Four particles on a line with contact forces, of masses 5, 1, 5 and 1

In the 1D continuum (ħ = 1), four particles with masses 5, 1, 5 and 1 have
H = p₁²/10 + p₂²/2 + p₃²/10 + p₄²/2 − 2δ(x₁₂) − δ(x₁₃) − 4δ(x₁₄) − 3δ(x₂₄) + δ(x₃₄).
E is the bottom of the spectrum at zero total momentum, with no exchange symmetry imposed. Here xᵢⱼ = xᵢ − xⱼ.

Final and intermediate bounds are rounded outwards (lower ones down, upper ones up). Percentage gaps come from the printed bounds.

1. Pairs. If the momentum k is conjugate to a separation x, the lowest level of ak² − gδ(x) is −g²/(4a). A sum of such terms is at least the sum of their minima, and repulsions can be dropped. If each particle splits its kinetic energy equally among its attractive pairs, they get a = 17/60, 2/15, 17/60, 1/2, and E ≥ −(4/(17/60) + 1/(2/15) + 16/(17/60) + 9/(1/2))/4 = −3267/136 ≥ −24.03.

2. Local energy. The kinks of ψ = exp(−(1/6)(10|x₁₂| + 15|x₁₃| + 20|x₁₄| + 9|x₂₄| − 5|x₃₄|)) cancel every δ. With the particles in a given order, ψ decays along each gap at a rate that sums the coefficients across it. Let Q = Σ (change of rate at a particle)²/(its mass). With rates in units of 1/6, Hψ/ψ = −(1/72)Q. Up to symmetry the orders are
1234: rates 45, 44, 24; Q = 45²/5 + 1² + 20²/5 + 24² = 1062
1243: rates 45, 44, 10; Q = 45²/5 + 1² + 34² + 10²/5 = 1582
1324: rates 45, 25, 24; Q = 45²/5 + 20²/5 + 1² + 24² = 1062
1342: rates 45, 25, 19; Q = 45²/5 + 20²/5 + 6² + 19² = 882
1423: rates 45, 29, 10; Q = 45²/5 + 16² + 19² + 10²/5 = 1042
1432: rates 45, 29, 19; Q = 45²/5 + 16² + 10²/5 + 19² = 1042
2134: rates 19, 44, 24; Q = 19² + 25²/5 + 20²/5 + 24² = 1142
2143: rates 19, 44, 10; Q = 19² + 25²/5 + 34² + 10²/5 = 1662
2314: rates 19, 29, 24; Q = 19² + 10²/5 + 5²/5 + 24² = 962
2413: rates 19, 25, 10; Q = 19² + 6² + 15²/5 + 10²/5 = 462
3124: rates 10, 25, 24; Q = 10²/5 + 15²/5 + 1² + 24² = 642
3214: rates 10, 29, 24; Q = 10²/5 + 19² + 5²/5 + 24² = 962
By Barta's inequality the worst order, 2143, gives E ≥ −(1/72)·1662 = −277/12 ≥ −23.09.

3. The same ψ as a trial state. An order's weight is its relative multiplicity (1 unless marked) over the product of its rates:
Σ weights = 1/47520 + 1/19800 + 1/27000 + 1/21375 + 1/13050 + 1/24795 + 1/20064 + 1/8360 + 1/13224 + 1/4750 + 1/6000 + 1/6960 ≤ 0.0010383,
Σ weights·Q = 1062/47520 + 1582/19800 + 1062/27000 + 882/21375 + 1042/13050 + 1042/24795 + 1142/20064 + 1662/8360 + 962/13224 + 462/4750 + 642/6000 + 962/6960 ≥ 0.97566,
so E ≤ −(1/72)·0.97566/0.0010383 ≤ −13.05.

Result: −23.09 ≤ E ≤ −13.05. Relative to the trial state's total binding, 13.05, the gaps are 84.1% (equal shares) and 76.9% (local energy). Orders equivalent to 2143 hold 11.5% of ψ², and those equivalent to 2413, with the largest weight, hold 20.3%.

The same argument bounds each pair of fragments. Their largest Q (0 for one without attraction) add up to one of these values, each shown for one split:
234 and 1: 9² + 14² + 5²/5 = 282
134 and 2: 35²/5 + 25² + 10²/5 = 890
124 and 3: 19² + 10²/5 + 29² = 1222
123 and 4: 25²/5 + 10² + 15²/5 = 270
34 and 12: 10²/5 + 10² = 120
24 and 13: 9² + 9² + 15²/5 + 15²/5 = 252
23 and 14: 20²/5 + 20² = 480
So the break-up threshold is at least −(1/72)·1222 ≥ −16.98, which is too low for −13.05 to prove binding.

Second case. Four particles with masses 5, 5, 1 and 1 have
H = p₁²/10 + p₂²/10 + p₃²/2 + p₄²/2 − 6δ(x₁₂) − δ(x₁₃) − 3δ(x₁₄) − 2δ(x₂₄).

1. Pairs. If each particle splits its kinetic energy equally among its attractive pairs, they get a = 1/12, 8/15, 17/60, 0.3, and E ≥ −(36/(1/12) + 1/(8/15) + 9/(17/60) + 4/0.3)/4 ≥ −119.75.

2. Local energy. The kinks of ψ = exp(−(5/6)(18|x₁₂| + |x₁₃| + 3|x₁₄| + 2|x₂₄|)) cancel every δ. With rates in units of 5/6, Hψ/ψ = −(25/72)Q. Up to symmetry the orders are
1234: rates 22, 6, 5; Q = 22²/5 + 16²/5 + 1² + 5² = 174
1243: rates 22, 6, 1; Q = 22²/5 + 16²/5 + 5² + 1² = 174
1324: rates 22, 21, 5; Q = 22²/5 + 1² + 16²/5 + 5² = 174
1342: rates 22, 21, 20; Q = 22²/5 + 1² + 1² + 20²/5 = 178.8
1423: rates 22, 21, 1; Q = 22²/5 + 1² + 20²/5 + 1² = 178.8
1432: rates 22, 21, 20; Q = 22²/5 + 1² + 1² + 20²/5 = 178.8
2134: rates 20, 6, 5; Q = 20²/5 + 14²/5 + 1² + 5² = 145.2
2143: rates 20, 6, 1; Q = 20²/5 + 14²/5 + 5² + 1² = 145.2
2314: rates 20, 21, 5; Q = 20²/5 + 1² + 16²/5 + 5² = 157.2
2413: rates 20, 21, 1; Q = 20²/5 + 1² + 20²/5 + 1² = 162
3124: rates 1, 21, 5; Q = 1² + 20²/5 + 16²/5 + 5² = 157.2
3214: rates 1, 21, 5; Q = 1² + 20²/5 + 16²/5 + 5² = 157.2
By Barta's inequality a worst order, 1342, gives E ≥ −(25/72)·178.8 = −745/12 ≥ −62.09.

3. The same ψ as a trial state.
Σ weights = 1/660 + 1/132 + 1/2310 + 1/9240 + 1/462 + 1/9240 + 1/600 + 1/120 + 1/2100 + 1/420 + 1/105 + 1/105 = 23/525 ≤ 0.043810,
Σ weights·Q = 174/660 + 174/132 + 174/2310 + 178.8/9240 + 178.8/462 + 178.8/9240 + 145.2/600 + 145.2/120 + 157.2/2100 + 162/420 + 157.2/105 + 157.2/105 = 6116/875 ≥ 6.9897,
so E ≤ −(25/72)·6.9897/0.043810 ≤ −55.39.

Result: −62.09 ≤ E ≤ −55.39. Relative to the trial state's total binding, 55.39, the gaps are 116% (equal shares) and 12.1% (local energy). Orders equivalent to 1342 hold 0.25% of ψ², and those equivalent to 3124, with the joint largest weight, hold 21.7%.

The same argument bounds each pair of fragments. Their largest Q add up to one of these values, each shown for one split:
234 and 1: 2²/5 + 2² = 4.8
134 and 2: 4²/5 + 1² + 3² = 13.2
124 and 3: 21²/5 + 1² + 20²/5 = 169.2
123 and 4: 19²/5 + 18²/5 + 1² = 138
34 and 12: 18²/5 + 18²/5 = 129.6
24 and 13: 2²/5 + 2² + 1²/5 + 1² = 6
23 and 14: 3²/5 + 3² = 10.8
So the break-up threshold is at least −(25/72)·169.2 = −58.75, which is too low for −55.39 to prove binding.

Third case. Four particles with masses 5, 1, 1 and 5 have
H = p₁²/10 + p₂²/2 + p₃²/2 + p₄²/10 − 4δ(x₁₂) − 2δ(x₁₃) − δ(x₂₃) − 2δ(x₂₄) − δ(x₃₄).

1. Pairs. If each particle splits its kinetic energy equally among its attractive pairs, they get a = 13/60, 13/60, 1/3, 13/60, 13/60, and E ≥ −(16/(13/60) + 2·4/(13/60) + 1/(1/3) + 1/(13/60))/4 = −1539/52 ≥ −29.60.

2. Local energy. The kinks of ψ = exp(−(1/6)(20|x₁₂| + 10|x₁₃| + 3|x₂₃| + 10|x₂₄| + 5|x₃₄|)) cancel every δ. With rates in units of 1/6, Hψ/ψ = −(1/72)Q. Up to symmetry the orders are
1234: rates 30, 23, 15; Q = 30²/5 + 7² + 8² + 15²/5 = 338
1243: rates 30, 23, 18; Q = 30²/5 + 7² + 5²/5 + 18² = 558
1324: rates 30, 28, 15; Q = 30²/5 + 2² + 13² + 15²/5 = 398
1342: rates 30, 28, 33; Q = 30²/5 + 2² + 5²/5 + 33² = 1278
1423: rates 30, 45, 18; Q = 30²/5 + 15²/5 + 27² + 18² = 1278
1432: rates 30, 45, 33; Q = 30²/5 + 15²/5 + 12² + 33² = 1458
2134: rates 33, 23, 15; Q = 33² + 10²/5 + 8² + 15²/5 = 1218
2143: rates 33, 23, 18; Q = 33² + 10²/5 + 5²/5 + 18² = 1438
2314: rates 33, 45, 15; Q = 33² + 12² + 30²/5 + 15²/5 = 1458
2413: rates 33, 28, 18; Q = 33² + 5²/5 + 10²/5 + 18² = 1438
3124: rates 18, 28, 15; Q = 18² + 10²/5 + 13² + 15²/5 = 558
3214: rates 18, 45, 15; Q = 18² + 27² + 30²/5 + 15²/5 = 1278
By Barta's inequality a worst order, 1432, gives E ≥ −(1/72)·1458 = −20.25.

3. The same ψ as a trial state.
Σ weights = 1/10350 + 1/12420 + 1/12600 + 1/27720 + 1/24300 + 1/44550 + 1/11385 + 1/13662 + 1/22275 + 1/16632 + 1/7560 + 1/12150 ≤ 0.00083681,
Σ weights·Q = 338/10350 + 558/12420 + 398/12600 + 1278/27720 + 1278/24300 + 1458/44550 + 1218/11385 + 1438/13662 + 1458/22275 + 1438/16632 + 558/7560 + 1278/12150 ≥ 0.78374,
so E ≤ −(1/72)·0.78374/0.00083681 ≤ −13.00.

Result: −20.25 ≤ E ≤ −13.00. Relative to the trial state's total binding, 13.00, the gaps are 128% (equal shares) and 55.8% (local energy). Orders equivalent to 1432 hold 2.7% of ψ², and those equivalent to 3124, with the largest weight, hold 15.8%.

The same argument bounds each pair of fragments. Their largest Q add up to one of these values, each shown for one split:
234 and 1: 13² + 5²/5 + 8² = 238
134 and 2: 10²/5 + 5²/5 + 15² = 250
124 and 3: 20²/5 + 10²/5 + 30² = 1000
123 and 4: 30²/5 + 7² + 23² = 758
34 and 12: 5² + 5²/5 + 20²/5 + 20² = 510
24 and 13: 10² + 10²/5 + 10²/5 + 10² = 240
23 and 14: 3² + 3² = 18
So the break-up threshold is at least −(1/72)·1000 ≥ −13.89, which is too low for −13.00 to prove binding.